The one-dimensional soft-Coulomb model of [He–Li–H–H]³⁺

Four electrons on a continuous line repel by w(r) = 1/√(r² + 0.25), in atomic units. Fixed nuclei of charges 2, 3, 1 and 1 at x = −3.25, −1.25, 0.25 and 3.25 attract each with v(x) = −2/√((x + 3.25)² + 0.25) − 3/√((x + 1.25)² + 0.25) − 1/√((x − 0.25)² + 0.25) − 1/√((x − 3.25)² + 0.25). E is the lowest singlet, and E′ the lowest triplet. Nuclear repulsion is not included.

Bounds, including those on v, orbital energies and Onsager's cost, are rounded outwards (lower ones down, upper ones up). Gaps and the percentage recovered come from the printed numbers.

Cutting the line at ±9 with Neumann conditions can only lower E, and v ≥ −0.923 outside. With one, two, three or four electrons out there, their repulsion dropped and the rest bounded as below, the energy is at least −14.643 − 0.923 = −15.566, −11.117 − 2 × 0.923 = −12.963, −6.224 − 3 × 0.923 = −8.993 or −4 × 0.923 = −3.692. So a lower bound for |x| < 9 holds on the whole line, up to −15.566.

At the nuclei, v(−3.25) = −4 − 3/√4.25 − 1/√12.5 − 1/√42.5 = −5.891, v(−1.25) = −2/√4.25 − 6 − 1/√2.5 − 1/√20.5 = −7.823, v(0.25) = −2/√12.5 − 3/√2.5 − 2 − 1/√9.25 = −4.792 and v(3.25) = −2/√42.5 − 3/√20.5 − 1/√9.25 − 2 = −3.298. Inside the cuts, orbitals 1 to 7 have energies of at least −6.224, −4.783, −4.029, −3.068, −2.570, −2.179, −1.690. Dropping w gives E ≥ −2 × 6.224 − 2 × 4.783 = −22.014.

Onsager: w is positive definite, so the four electrons with countercharges 1.2, 1.6, 0.6 and 0.1 at −3.25, −1.25, 0.25 and 3.25 have energy ≥ 0, self-terms included. In place of their repulsion, v becomes −0.8/√((x + 3.25)² + 0.25) − 1.4/√((x + 1.25)² + 0.25) − 0.4/√((x − 0.25)² + 0.25) − 0.9/√((x − 3.25)² + 0.25), at a cost of ½(4 + 1.2² + 1.6² + 0.6² + 0.1²)w(0) + 0.96w(1.5) + 1.92w(2) + 0.06w(3) + 0.72w(3.5) + 0.16w(4.5) + 0.12w(6.5) ≤ 10.186. The new levels inside the cuts give E ≥ −2 × 2.695 − 2 × 1.869 − 10.186 = −19.314, recovering 55% of w's effect (about 4.95).

A preliminary trial state gives E ≤ −17.05. Bazley's inequality w ≥ P[P(w + c)⁻¹P]⁻¹P − c holds for any projection P and shift c > 0. If P keeps the orbital products with energy under the cutoff −17.05 + 6c, all others stay at or above −17.05, and a finite matrix gives the bound. Projected singly, the pairs in the orbitals (1,1,2,2), even or odd under exchange, would trade means for harmonic means:
pair | number | ⟨w⟩ | 1/⟨1/(w + 0.2)⟩ − 0.2
(1,1) even | 1 | 1.404 | 1.249
(1,2) odd | 3 | 0.749 − 0.106 ≈ 0.643 | 0.573
(1,2) even | 1 | 0.749 + 0.106 ≈ 0.855 | 0.686
(2,2) even | 1 | 1.115 | 0.837
First order is about −22.014 + 1.404 + 3 × 0.643 + 0.855 + 1.115 ≈ −16.711. The cutoff −15.85 keeps 90 singlets and gives −17.142. The best trial state's main configurations in the first eight orbitals have these uncertified weights.
orbitals | energy | in that matrix's lowest state | in the best trial state
(1,1,2,2) | −2 × 6.224 − 2 × 4.783 = −22.014 | 0.8125 | 0.7960
(1,1,2,4) | −2 × 6.224 − 4.783 − 3.068 = −20.299 | 0.1099 | 0.1152
(1,2,2,3) | −6.224 − 2 × 4.783 − 4.029 = −19.819 | 0.0398 | 0.0430
(1,1,3,3) | −2 × 6.224 − 2 × 4.029 = −20.506 | 0.0235 | 0.0254
(1,1,2,3) | −2 × 6.224 − 4.783 − 4.029 = −21.260 | 0.0049 | 0.0066
(1,1,2,7) | −2 × 6.224 − 4.783 − 1.690 = −18.921 | 0.0013 | 0.0015
(1,1,2,6) | −2 × 6.224 − 4.783 − 2.179 = −19.410 | 0.0014 | 0.0012
all others | – | 0.0067 | 0.0111

Rayleigh–Ritz with walls at ±9 gives upper bounds, and gaps are relative to w's effect, 4.95.
c | cutoff | Neumann states | lower | upper | gap | time
0.2 | −15.85 | 90 | −17.142 | −17.056 | 1.7% | 60 ms
0.5 | −14.05 | 241 | −17.104 | −17.064 | 0.81% | 0.11 s
1 | −11.05 | 907 | −17.083 | −17.067 | 0.32% | 0.47 s
At the fixed cutoff −14.05, c = 0.025 gives −17.126, c = 0.25 gives −17.113, c = 0.5 gives −17.104 and c = 0.55 gives only the omitted states' −14.05 − 6 × 0.55 = −17.35. Altogether −17.083 ≤ E ≤ −17.067.

The same method encloses the other state.
state | bound without w (inside the cuts) | main orbitals and weight | lower | upper | minus E
lowest triplet | −21.260 | (1,1,2,3), 71% | −16.802 | −16.787 | [0.265, 0.296]

Moving the four nuclei gives:
spacings | nuclear repulsion | that plus E | E′ − E (≥ 0 by Lieb–Mattis)
1, 0.5, 2 | 13.1016 | [−8.571, −8.547] | [0.588, 0.634]
1.5, 1, 2.5 | 8.9013 | [−10.125, −10.106] | [0.486, 0.533]
2, 1.5, 3 | 6.6717 | [−10.412, −10.395] | [0.265, 0.296]
2.5, 2, 3.5 | 5.3259 | [−10.474, −10.448] | [0.079, 0.141]
3.5, 3, 4.5 | 3.7918 | [−10.590, −10.543] | [0, 0.074]
The total falls at each step outwards.